Valence bonds for a Heisenberg magnet on a graph of six sites and seven bonds

Site i has spin sᵢ and spin vector Sᵢ (ħ = 1). Enclose the lowest level E₀ of total spin 0, for
  (a) H = S₁·S₂ + S₂·S₃ + S₃·S₄ + S₃·S₅ + S₄·S₅ + S₄·S₆ + S₅·S₆, with all spins 1/2
  (b) H = S₁·S₂ + 3S₂·S₃ − S₃·S₄ − S₃·S₅ − S₄·S₅ + 3S₄·S₆ + 3S₅·S₆, with all spins 1/2
  (c) H = −S₁·S₂ + 3S₂·S₃ + 3S₃·S₄ + 3S₃·S₅ + 3S₄·S₅ + 3S₄·S₆ + 2S₅·S₆, with all spins 1/2
  (d) H = 3S₁·S₂ + 2S₂·S₃ + 2S₃·S₄ + 2S₃·S₅ + 3S₄·S₅ + 2S₄·S₆ + 2S₅·S₆, with all spins 1/2

Bounds, including those on percentages, are rounded outwards (lower ones down, upper ones up). Percentages come from the rounded numbers as printed.

(a) Let (i j) be the singlet ↑ᵢ↓ⱼ − ↓ᵢ↑ⱼ. A basis is a = (1 2)(3 4)(5 6), b = (1 6)(2 3)(4 5), c = (1 2)(3 6)(4 5), d = (1 4)(2 3)(5 6), e = (1 6)(2 5)(3 4). The operator Tᵢⱼ = ½ − 2Sᵢ·Sⱼ is 1 minus the swap, and crossed bonds reduce by (1 3)(2 4) = (1 2)(3 4) + (1 4)(2 3). It turns a, b, c, d, e into
  T₁₂: 2a, −c, 2c, −a, −a
  T₂₃: −d, 2b, −b, 2d, −b
  T₃₄: 2a, −e, −a, −a, 2e
  T₃₅: a + c, b + e, a + c, −a − b − c − e, b + e
  T₄₅: −c, 2b, 2c, −b, −b
  T₄₆: a + c, b + d, a + c, b + d, −a − b − c − d
  T₅₆: 2a, −d, −a, 2d, −a
Here H = 7/4 + K/2 with K = −T₁₂ − T₂₃ − T₃₄ − T₃₅ − T₄₅ − T₄₆ − T₅₆, and
  Ka = −8a − c + d
  Kb = −6b + c
  Kc = b − 6c
  Kd = 3a + b + c − 5d + e
  Ke = 3a + 2b + c + d − 3e

The characteristic polynomial is x⁵ + 28x⁴ + 302x³ + 1560x² + 3825x + 3500 = (x + 5)²(x + 7)(x² + 11x + 20). The lowest root is −11/2 − √41/2 ≈ −8.7016. Hence E₀ = −1 − √41/4 ≈ −2.6008. The best single pairing, (1 2)(3 5)(4 6), has −9/4, so resonance supplies about 13% of E₀.

(b) Here H = 7/4 + K/2 with K = −T₁₂ − 3T₂₃ + T₃₄ + T₃₅ + T₄₅ − 3T₄₆ − 3T₅₆, and
  Ka = −8a − 3c + 3d
  Kb = −6b + c
  Kc = 3b − 2c
  Kd = −a − 5b − c − 15d − e
  Ke = 7a + 6b + 3c + 3d + 3e

The characteristic polynomial is x⁵ + 28x⁴ + 226x³ + 312x² − 2079x − 2916 = (x² + 8x + 9)(x³ + 20x² + 57x − 324). At x = −14.56 − u, x³ + 20x² + 57x − 324 is −(u³ + 23.68u² + 110.5808u + 0.674…), which has no zero for u ≥ 0, and at x = −14.55 it has the other sign, about 0.43. The factor x² + 8x + 9 first vanishes at −4 − √7 ≈ −6.65. So the lowest root lies between −14.56 and −14.55. Hence −5.53 ≤ E₀ ≤ −5.525. The best single pairing, (1 4)(2 3)(5 6), has −9/2, so resonance supplies between 18% and 19% of E₀.

(c) Here H = 4 + K/2 with K = T₁₂ − 3T₂₃ − 3T₃₄ − 3T₃₅ − 3T₄₅ − 3T₄₆ − 2T₅₆, and
  Ka = −14a − 3c + 3d
  Kb = −18b − c − d
  Kc = −a + 3b − 10c
  Kd = 5a + 3b + 3c − 13d + 3e
  Ke = 4a + 6b + 3c + 3d − 9e

The characteristic polynomial is x⁵ + 64x⁴ + 1592x³ + 19172x² + 111360x + 248544. At x = −18.23 − u, it is −(u⁵ + 27.15u⁴ + 248.449u³ + 862.93…u² + 838.82…u + 6.22…), and at x = −18.22 it is about 2.07. So the lowest root lies between −18.23 and −18.22. Hence −5.115 ≤ E₀ ≤ −5.11. The best single pairing, (1 5)(2 3)(4 6), has −9/2, so resonance supplies between 11% and 13% of E₀.

(d) Here H = 4 + K/2 with K = −3T₁₂ − 2T₂₃ − 2T₃₄ − 2T₃₅ − 3T₄₅ − 2T₄₆ − 2T₅₆, and
  Ka = −18a − c + 2d
  Kb = −14b + 3c
  Kc = 2b − 16c
  Kd = 7a + 3b + 2c − 10d + 2e
  Ke = 7a + 5b + 2c + 2d − 6e

The characteristic polynomial is x⁵ + 64x⁴ + 1568x³ + 18208x² + 98820x + 195328 = (x² + 30x + 218)(x³ + 34x² + 330x + 896). At x = −19.32 − u, x³ + 34x² + 330x + 896 is −(u³ + 23.96u² + 136.0272u + 0.107…), and at x = −19.31 it is about 1.25. The factor x² + 30x + 218 first vanishes at −15 − √7 ≈ −17.65. So the lowest root lies between −19.32 and −19.31. Hence −5.66 ≤ E₀ ≤ −5.655. The best single pairing, (1 2)(3 5)(4 6), has −21/4, so resonance supplies between 7.1% and 7.3% of E₀.